Lehmann's bounds on two ¹A₁ levels of BeHe₂⁶⁺ (isosceles triangle with apex angle 120°, R = 1 bohr)

Two electrons move in the continuum around fixed nuclei: He(1) and He(2) are each a distance R from Be, at an angle of 120°, where R = 1. In atomic units Ĥ = h₁ + h₂ + 1/r₁₂, with h = −∇²/2 − 2/r_He(1) − 4/r_Be − 2/r_He(2). Energies omit the nuclear repulsion, 2·8/1 + 4/1.732 ≈ 18.309. The point group is C2v, with He(1) at (0, 0.87, −0.25), Be at (0, 0, 0.25) and He(2) at (0, −0.87, −0.25). In the sector ¹A₁ (totally symmetric), the levels are E₀ ≤ E₁ ≤ …, with each multiplet counted once. Enclose the lowest few together.

Energy bounds are rounded outwards (lower ones and ρ down, upper ones up), and certified gaps are rounded up. The height above E₀ and its percentage come from the printed bounds.

The states of h below −1.48 are counted by the eigenvalues above 1 of its Birman–Schwinger kernel. Expanding that in 1950 Sturmians, with a bound on the rest, shows that eigenvalue number 31 is at most 0.974, so there are only 30: 13×a₁ + 7×b₂ + 7×b₁ + 3×a₂. Gaussian orbitals |i⟩ approximate those, and 2×b₂ + 5×a₁ + a₂ + 2×b₁ more allow for correlation. Bounds on their residuals prove h ≥ Σ eᵢ|i⟩⟨i| − 1.48(1 − P), where P projects on all 40. These are the main ones used below, with their radius about the centre of charge, their mean inverse distance from each kind of centre (which shows where they sit) and their e:

orbital | √⟨r²⟩ | ⟨1/r_He(1)⟩ | ⟨1/r_Be⟩ | e
1a₁ | 0.489 | 1.03 | 3.96 | −12.053
2a₁ | 1.00 | 1.41 | 1.39 | −6.509
3a₁ | 1.2 | 0.83 | 1.21 | −4.791
4a₁ | 1.4 | 0.88 | 0.85 | −3.776
5a₁ | 1.7 | 0.68 | 0.80 | −3.132
6a₁ | 2.0 | 0.61 | 0.71 | −2.956
7a₁ | 2.4 | 0.50 | 0.64 | −2.511

Without repulsion a configuration has its bare energy, the sum of its e. A state with an electron outside P is only known to lie above −12.053 − 1.48 = −13.533, a ceiling on every bound from these orbitals. Bazley's projection restores part of the repulsion: by Cauchy–Schwarz, 1/r₁₂ is at least the operator that is (Q r₁₂ Q)⁻¹ on a set Q of configurations and 0 elsewhere, so that replacement lowers every level.

Alone in Q, a configuration is lifted by 1/⟨r₁₂⟩, which is less than its true ⟨1/r₁₂⟩, while the others stay at their bare energies. The lowest few are:

sector | configuration | bare | ⟨r₁₂⟩ | bare + 1/⟨r₁₂⟩ | ⟨1/r₁₂⟩
¹A₁ | (1a₁)² | −12.053 − 12.053 = −24.106 | 0.5547 | −22.30 | 2.47
¹A₁ | 1a₁ 2a₁ | −12.053 − 6.509 = −18.562 | 1.045 | −17.61 | 1.33
¹A₁ | 1a₁ 3a₁ | −12.053 − 4.791 = −16.844 | 1.123 | −15.95 | 1.21
¹A₁ | 1a₁ 4a₁ | −12.053 − 3.776 = −15.829 | 1.436 | −15.13 | 0.848
¹A₁ | 1a₁ 5a₁ | −12.053 − 3.132 = −15.185 | 1.729 | −14.61 | 0.785
¹A₁ | 1a₁ 6a₁ | −12.053 − 2.956 = −15.009 | 1.883 | −14.48 | 0.684
¹A₁ | 1a₁ 7a₁ | −12.053 − 2.511 = −14.564 | 2.235 | −14.12 | 0.629

That projection supplies a ρ ≤ Eₙ. Take the lowest n Ritz functions ψ of K correlated Gaussians, with upper bounds λ and residuals r = (Ĥ − λ)ψ. If their matrix of (Ĥ − x)(Ĥ − ρ) has k negative eigenvalues, then at least k levels lie between x and ρ, so Eₙ₋ₖ > x. That is Lehmann's bound. Even with half its kinetic energy, h is certified to stay above −22. So with T the electrons' kinetic energy and any s > 0, Ĥ + c ≥ (T + s)/2 for c = 44 + s/2. Dividing the product by Ĥ + c gives a weighted bound, in which (ρ + c)μ takes the place of ‖r‖² when x is near λ, for a certified μ ≥ 2⟨r|(T + s)⁻¹|r⟩. For comparison, "one by one" estimates the gap from applying that to single functions from the top down, each taking as its ρ the better of the result for the level above and Bazley's bound on it.

¹A₁ has 18·19/2 (a₁⊗a₁) + 9·10/2 (b₂⊗b₂) + 9·10/2 (b₁⊗b₁) + 4·5/2 (a₂⊗a₂) = 271 configurations. With Q made from the lowest orbitals:

orbitals | size of Q | E₀ ≥ | E₁ ≥ | E₂ ≥
1 | 1 | −22.304 | −18.562 | −16.844
2 | 2 | −22.297 | −18.562 | −16.844
3 | 4 | −22.234 | −17.532 | −16.844
4 | 5 | −22.229 | −17.531 | −16.844
6 | 12 | −22.198 | −17.526 | −15.923
9 | 20 | −22.189 | −17.500 | −15.917
13 | 34 | −22.177 | −17.481 | −15.911
30 | 153 | −22.156 | −17.465 | −15.861
35 | 203 | −22.129 | −17.451 | −15.854
40 | 271 | −21.987 | −17.359 | −15.785

Take n = 2, ρ = −15.785, s = 10 and c = 49. In brackets is each Ritz value's gap to its weighted lower bound, with both rounded outwards:

K | λ₀ | λ₁ | seconds
8 | −21.685 (1.275) | −17.118 (4.812) | 0.5
16 | −21.769 (0.247) | −17.223 (2.047) | 1.1
32 | −21.785 (0.049) | −17.266 (0.367) | 2.6
64 | −21.7886 (0.0068) | −17.273 (0.049) | 7.3
128 | −21.78901 (0.00075) | −17.2742 (0.0062) | 23
256 | −21.78905 (0.00011) | −17.27437 (0.00084) | 82

At K = 256, the certified gaps compare with the estimates from the matrix's diagonal alone:

level | ‖r‖²/(ρ − λ) | unweighted gap | μ(ρ + c)/(ρ − λ) | weighted gap | one by one
E₀ | 1.61/6.00405 ≈ 0.27 | 0.28 | 1.86×10⁻⁵·33.215/6.00405 ≈ 0.00010 | 0.00011 | 0.00013
E₁ | 1.53/1.48937 ≈ 1.0 | 1.1 | 3.70×10⁻⁵·33.215/1.48937 ≈ 0.00083 | 0.00084 | 0.00083

level | leading configurations (uncertified) | best enclosure | height above E₀
E₀ | (1a₁)² 98% | [−21.78916, −21.78905] | —
E₁ | 1a₁ 2a₁ 96% | [−17.27521, −17.27437] | [4.51384, 4.51479] (±0.011%)